An exciton in a polarizable monolayer in a magnetic field

The Rytova–Keldysh attraction with screening length r₀ = 2 is v = ∫₀^∞ e^(−t) dt/√(r² + 4t²). In excitonic units the relative motion in the continuum plane has H = −½∇² + V, with V = −v + 0.0002r² for equal masses and zero pseudomomentum in a field B = 0.04. Enclose E, the lowest level with angular momentum m = 1.

Bounds are rounded outwards (lower ones down, upper ones up), and coefficients so as to lower each tangent and raise the parabola. Gaps and percentages come from the printed numbers.

On radial functions, with measure r dr, H = −½(d²/dr² + (1/r)d/dr) + 0.5/r² + V. Near 0, v ≈ 0.5 ln(2.246/r) + 0.25r, and far out v ≈ 1/r − 4/r³. Since V ≥ −1/r, the Coulomb level with no nodes, n = 3/2, gives E ≥ −1²/(2·1.5²) = −2/9. V is convex in 1/r, so it lies above its tangent at r = 3.3, −0.0441 − 0.6986/r. Hence E ≥ −0.0441 − 0.6986²/(2·1.5²) ≥ −0.1526. V is concave in r², so it lies below the parabola −0.2747 + 0.003941r² that touches at r = 4.7. Its frequency is ω = √0.007882, so E ≤ −0.2747 + 2ω ≤ −0.0971.

The positive function ψ = r (r + 1.8)^(0.81) exp(−0.59r) has
  Hψ/ψ = V − 0.17405 + 0.21/r + 1.1529/(r + 1.8) + 0.07695/(r + 1.8)².
Interval arithmetic shows that this exceeds −0.1383 everywhere, so by Barta's theorem E does too.
Some values, each from the unrounded v:
r | r·v | V | tangent | parabola | Hψ/ψ
0.1 | 0.158 | −1.58 | −7.03 | −0.275 | 0.975
0.4 | 0.379 | −0.949 | −1.79 | −0.274 | −0.0577
1 | 0.592 | −0.592 | −0.743 | −0.271 | −0.135
2 | 0.755 | −0.377 | −0.393 | −0.259 | −0.137
3 | 0.835 | −0.276 | −0.277 | −0.239 | −0.137
4 | 0.881 | −0.217 | −0.219 | −0.212 | −0.138
6 | 0.930 | −0.148 | −0.161 | −0.133 | −0.138
10 | 0.968 | −0.0768 | −0.114 | 0.119 | −0.132
20 | 0.991 | 0.0305 | −0.0790 | 1.30 | −0.0800

Temple's E ≥ ⟨H⟩ − variance/(ρ − ⟨H⟩) needs a floor ρ under all but one level of m = 1. The tangent at r = 6.4, with n = 5/2, gives 0.0101 − 0.9494²/(2·2.5²) ≥ −0.0621. That is used as ρ. The trial φ = r (1 + 0.66r)exp(−0.66r) has Hφ = r (0.8712 − 0.143748r)exp(−0.66r) + Vφ, so ⟨H⟩ ≈ 0.1089 − 0.2495 + 0.0040 = −0.1366, the first term being kinetic, with variance 1.16e-4. Subtracting 1.16e-4/0.0745 gives E ≥ −0.1382.

Lehmann's and Ritz's bounds from r (1 + αr)exp(−αr), with a geometric sequence of α chosen afresh in each row. The moments (uncertified) are Ritz's, and the variance is that of the mixture with the highest Temple bound. Gaps are relative to the last ⟨v⟩.
functions | first α | ratio | ⟨r⟩ | ⟨v⟩ | variance | lower | upper | gap/⟨v⟩ | seconds, given the α
1 | 0.66 | – | 4.09 | 0.249 | 1.2e-4 | −0.1382 | −0.1365 | 0.0071 | 0.009
2 | 0.63 | 3 | 4.26 | 0.242 | 5.1e-6 | −0.137022 | −0.136953 | 2.9e-4 | 0.01
3 | 0.63 | 1.5 | 4.29 | 0.241 | 4.0e-6 | −0.137020 | −0.136966 | 2.2e-4 | 0.01
5 | 0.7 | 1.2 | 4.30 | 0.241 | 1.2e-6 | −0.136986 | −0.136969 | 7.1e-5 | 0.02
8 | 0.4 | 1.5 | 4.30 | 0.241 | 6.2e-8 | −0.13696980 | −0.13696902 | 3.2e-6 | 0.03
12 | 0.7 | 1.2 | 4.30 | 0.241 | 7.0e-9 | −0.136969363 | −0.136969271 | 3.8e-7 | 0.04

So −0.136969363 ≤ E ≤ −0.136969271. Half of the variance comes from r < 2.0 with one function, and from r < 0.33 with 12. Relative to ⟨v⟩, the earlier lower bounds fall short of the best upper one by 35% (Coulomb), 6.5% (tangent) and 0.55% (Barta).

Varying B:
B | tangent | parabola | lower | upper
0.014 | −0.1544 | −0.1014 | −0.14102 | −0.14101
0.028 | −0.1536 | −0.0996 | −0.13929 | −0.13928
0.04 | −0.1526 | −0.0971 | −0.13697 | −0.13696
0.056 | −0.1505 | −0.0928 | −0.13285 | −0.13283
0.112 | −0.1393 | −0.0704 | −0.11131 | −0.11130